Young-diagram inequalities for the SU(4) zigzag ladder with unequal legs

For each n ∈ ℤ, the sites aₙ and bₙ have four states (colours), P swaps two sites, and

H = Σₙ [2 [P(aₙ, bₙ) + P(bₙ, aₙ₊₁)] − 2 P(aₙ, aₙ₊₁) + 3 P(bₙ, bₙ₊₁)].

Bound the ground-state energy per cell, e, in exact rationals.

Bounds and percentage ranges are rounded outwards (lower ends down, upper ends up), but values after ≈ are rounded to the nearest. The gap and percentages come from the printed bounds.

Averaged over n, let x = ⟨P(aₙ, bₙ) + P(bₙ, aₙ₊₁)⟩/2, y = ⟨P(aₙ, aₙ₊₁)⟩ and z = ⟨P(bₙ, bₙ₊₁)⟩, so that e = 4x − 2y + 3z. A block here is two groups of sites, with one coupling inside each and one between them. The sum P(A) of all swaps in a group equals Σ(column − row) over the boxes of its Young diagram, which has at most four rows and is written by row lengths. The swaps across are P(A; B) = P(A ∪ B) − P(A) − P(B), and α⊗β → γ gives the diagrams of A, B and A ∪ B. A block's lowest level, averaged over its images under the lattice's symmetries, is a linear inequality on the means, and a linear program combines these.

Single bonds give x ≥ −1, y ≤ 1 and z ≥ −1, so e ≥ −4 − 2 − 3 = −9.

Blocks of three sites:
- 2P(a₁, a₂; b₁) − P(a₁, a₂) is least for [11]⊗[1] → [111], at 2(−3 + 1) − (−1) = −3, tied with [2]⊗[1] → [21], so 4x − y ≥ −3 (the last optimum had −5).
Then e = (4x − y) − y + 3z ≥ −3 − 1 − 3 = −7. An optimal point is x = −1/2, y = 1, z = −1. Such blocks of four, five or six gain nothing in x, y and z alone.

Bring in the uncoupled p = ⟨P(bₙ, bₙ₊₂)⟩, which must cancel in the end:
- P(b₁, a₂, a₃, b₃, b₄; b₂) is least for [221]⊗[1] → [2211], at −5 + 2 = −3, tied with [311]⊗[1] → [3111], so 2x + 2z + p ≥ −3.
- 2P(b₁, b₃; b₂) − P(b₁, b₃) is least for [11]⊗[1] → [111], at 2(−3 + 1) − (−1) = −3, tied with [2]⊗[1] → [21], so 4z − p ≥ −3.
Then e = (3/4)(4x − y) + (1/2)(2x + 2z + p) − (5/4)y + (1/2)(4z − p) ≥ −9/4 − 3/2 − 5/4 − 3/2 = −13/2 = −6.5. An optimal point is x = −1/2, y = 1, z = −5/6, p = −1/3.

Bring in the uncoupled q = ⟨P(aₙ, bₙ₊₁) + P(bₙ, aₙ₊₂)⟩/2 and r = ⟨P(aₙ, aₙ₊₂)⟩, which must cancel in the end:
- 4P(b₁, a₂, a₃, b₃; b₂) − P(b₁, a₂, a₃, b₃) is least for [211]⊗[1] → [2111], at 4(−5 + 2) − (−2) = −10, tied with [31]⊗[1] → [311] and [4]⊗[1] → [41], so 6x − y + 8z − p − 2q ≥ −10.
- 3P(a₁, a₂, a₃; b₁) − P(a₁, a₂, a₃) is least for [111]⊗[1] → [1111], at 3(−6 + 3) − (−3) = −6, tied with [21]⊗[1] → [211] and [3]⊗[1] → [31], so 6x − 2y + 3q − r ≥ −6.
- −2P(a₁, a₃; a₂) + P(a₁, a₃) is least for [11]⊗[1] → [21], at −2(0 + 1) + (−1) = −3, tied with [2]⊗[1] → [3], so −4y + r ≥ −3.
Then e = (1/10)(4x − y) + (3/10)(6x − y + 8z − p − 2q) + (1/5)(6x − 2y + 3q − r) + (3/10)(2x + 2z + p) − (2/5)y + (1/5)(−4y + r) ≥ −3/10 − 3 − 6/5 − 9/10 − 2/5 − 3/5 = −32/5 = −6.4. An optimal point is x = −1/2, y = 1, z = −4/5, p = −2/5, q = 0, r = 1.

All two-group blocks of up to six among seven consecutive sites (ordered a₁, b₁, a₂, …), with 9 unknowns, stay at −32/5. The uncoupled p, q and r were picked with hindsight, by trying subsets of the means in this program's certificate.

From above, take products of antisymmetrized blocks. A swap is −1 inside one, and between blocks its mean is the chance of equal colours. Periods of 1, 2, 3 and 4 cells were searched.
- Single sites, repeated every two cells: give colour 1 to a₁, a₂, colour 2 to b₁ and colour 3 to b₂. Then x = 0, y = 1 and z = 0, so e ≤ −2.
- Pairs, repeated every four cells: antisymmetrize b₁b₂ in colours {1, 2} and b₃b₄ in colours {1, 3}; give colour 4 to a₁, a₂, a₃, a₄. Then x = 0, y = 1 and z = (−2×1 + 2×1/4)/4 = −3/8, so e ≤ −25/8 = −3.125.
- Up to four sites, repeated every three cells: antisymmetrize b₁b₂a₃b₃ in a singlet; give colour 1 to a₁, a₂. Then x = (4×1/4 − 2×1)/6 = −1/6, y = (1 + 2×1/4)/3 = 1/2 and z = (−2×1 + 1/4)/3 = −7/12, so e ≤ −41/12 ≈ −3.4167.

Numerically, weighted clusters of 8 sites certify e ≥ −5.967 (3 s), and a matrix-product state of bond dimension 32 certifies e ≤ −5.551 (4 s). The gap between the rational bounds −32/5 and −41/12 is 2.98, about 44% of the best upper bound's depth below the infinite-temperature energy of 1.25. By the numerical bounds, the rational lower bound's own error is 14 to 29% of that gap.

The matrix-product state has x = −0.4495, y = 0.8900, z = −0.6579, p = 0.0358, q = 0.0400 and r = 0.7431 (uncertified). Its excess over −32/5, which includes its own error, is the sum of each inequality's slack times its multiplier:

inequality | slack | multiplier | product
4x − y ≥ −3 | 0.3120 | 1/10 | 0.0312
6x − y + 8z − p − 2q ≥ −10 | 1.0340 | 3/10 | 0.3102
6x − 2y + 3q − r ≥ −6 | 0.8999 | 1/5 | 0.1800
2x + 2z + p ≥ −3 | 0.8210 | 3/10 | 0.2463
y ≤ 1 | 0.1100 | 2/5 | 0.0440
−4y + r ≥ −3 | 0.1831 | 1/5 | 0.0366

These products, from the rounded means, add up to 0.8483.